Temple and Schur bounds for Cu₄Ni₂ as a sawtooth ring of 3 triangles

Sites 1, 3, 4, 6 are Cu²⁺ (s = 1/2); sites 2, 5 are Ni²⁺ (s = 1). H = Σ J Sᵢ·Sⱼ over 9 bonds (model values, cm⁻¹):
J = 60 on 1–2, 2–3, 4–5, 5–6
J = 35 on 1–3
J = 30 on 1–6, 3–4
J = 20 on 1–5, 3–5
Bound E(S), the lowest energy of total spin S, and find the ground state's spin.

Bounds are rounded outwards (lower ones down, upper ones up), and the squared elements w and the terms of Schur's sum are rounded up. Errors and differences come from the printed numbers.

With S(…) summing spins, H is H₀ = 35 S₁·S₃ + 60 S(1,3)·S₂ + 60 S(4,6)·S₅ plus V = 20 S₁·S₅ + 30 S₁·S₆ + 30 S₃·S₄ + 20 S₃·S₅. If S(1,3), S(1,2,3), S(4,6) and S(4,5,6) have spins a, b, c and d, H₀ has Kambe's levels ε = −12.5 a(a+1) + 30 b(b+1) − 30 c(c+1) + 30 d(d+1) − 146.25. Piece by piece,
  20 S₁·S(5,6) ≥ −20×(1/2)×(3/2 + 1) = −25
  20 S₃·S(4,5) ≥ −20×(1/2)×(3/2 + 1) = −25
  10 S₁·S₆ ≥ −10×(1/2)×(1/2 + 1) = −7.5
  10 S₃·S₄ ≥ −10×(1/2)×(1/2 + 1) = −7.5
Pairs in several pieces get their full J: 20 + 10 = 30 on 1–6, 3–4. So V ≥ −25 − 25 − 7.5 − 7.5 = −65.

By Weyl, a sector's nth level is at least its nth ε − 65; ρ is this bound for n = 2. Its first Kambe state has ⟨H⟩ = η ≥ E, where each bond of V adds J × projection factors × the dot product of the groups it joins. V's squared elements w to other states follow from 6j symbols, and only nonzero ones are listed. Temple gives E ≥ η − Σw/(ρ − η) if η < ρ. The Schur complement gives E ≥ L if L < ρ and Σ w/(ε − 65 − L) ≤ η − L.

S = 0, 6 multiplets: (a, b, c, d) = (1, 0, 1, 0) at ε = −231.25, (1, 1, 1, 1) at −111.25, (0, 1, 1, 1) at −86.25, (1, 1, 0, 1) at −51.25, …
  η = −231.25 + 0 + 0 + 0 + 0 = −231.25, and ρ = −176.25.
  To (1, 1, 1, 1) at −111.25: w = (2×20 − 30 − 30 + 2×20)²×1/12 < 33.34
  To (0, 1, 0, 1) at −26.25: w = (30 + 30)²×1/48 = 75
  Temple: E ≥ −231.25 − 108.34/55 ≥ −233.220.
  Schur: L = −232.376 works, as 33.34/56.126 + 75/141.126 ≤ 0.5941 + 0.5315 = 1.1256 ≤ 1.126.

S = 1, 13 multiplets: (a, b, c, d) = (1, 0, 1, 1) at ε = −171.25, (1, 1, 1, 0) at −171.25, (0, 1, 1, 0) at −146.25, (1, 0, 0, 1) at −111.25, …
  η = −171.25 + 0 + 0 + 0 + 0 = −171.25. The lowest ε is degenerate, so Weyl's E ≥ −236.25 stands.

S = 2, 11 multiplets: (a, b, c, d) = (1, 1, 1, 1) at ε = −111.25, (0, 1, 1, 1) at −86.25, (1, 0, 1, 2) at −51.25, (1, 1, 0, 1) at −51.25, …
  η = −111.25 + 20×(1/4)×(1/2) + 30×(1/4)×(1/4) + 30×(1/4)×(1/4) + 20×(1/4)×(1/2) = −102.5, and ρ = −151.25.
  To (1, 0, 1, 2) at −51.25: w = (2×20 − 30 − 30 + 2×20)²×1/48 < 8.334
  To (1, 2, 1, 0) at −51.25: w = (2×20 − 30 − 30 + 2×20)²×1/48 < 8.334
  To (0, 1, 0, 1) at −26.25: w = (30 + 30)²×1/64 = 56.25
  To (1, 1, 1, 2) at 8.75: w = (2×20 − 30 − 30 + 2×20)²×3/256 = 4.6875
  To (1, 2, 1, 1) at 8.75: w = (2×20 + 30 + 30 + 2×20)²×3/256 < 229.7
  To (1, 2, 1, 2) at 128.75: w = (2×20 − 30 − 30 + 2×20)²×7/768 < 3.646
  Temple fails, as η ≥ ρ.
  Schur: L = −151.251 works, as 8.334/35.001 + 8.334/35.001 + 56.25/60.001 + 4.6875/95.001 + 229.7/95.001 + 3.646/215.001 ≤ 0.2382 + 0.2382 + 0.9375 + 0.0494 + 2.4179 + 0.017 = 3.8982 ≤ 48.751. Only L < ρ stops L from rising, although V doesn't couple the first state to the second.

Diagonalization certifies −231.87654 ≤ E(0) ≤ −231.87653. Errors from that upper end, relative to η − E ≈ −231.25 + 231.87653 = 0.62653, with Schur and Ritz keeping the lowest Kambe states exactly:
  Weyl: ≥ −296.25 (10275%)
  Temple: ≥ −233.220 (214%)
  1 state: ≥ −232.376 (80%), ≤ −231.25 (100%)
  2 to 3 states: ≥ −232.015 (22%), ≤ −231.574 (48%)
  5 states: ≥ −231.87665 (0.019%), ≤ −231.8738 (0.44%)
With the true second level, about −130.7, in place of ρ, Temple's formula would give −231.25 − 108.34/100.55 ≈ −232.327, an error of 72%.

For other spins Weyl gives E(3) ≥ −56.25 from (1, 1, 1, 2), E(4) ≥ 63.75 from (1, 2, 1, 2). That leaves S = 0 and 1 open. With every sector diagonalized, E(0) ≤ −231.87653 and any other spin has E ≥ −180.4666, so 0 is lowest, by at least 51.40993 cm⁻¹.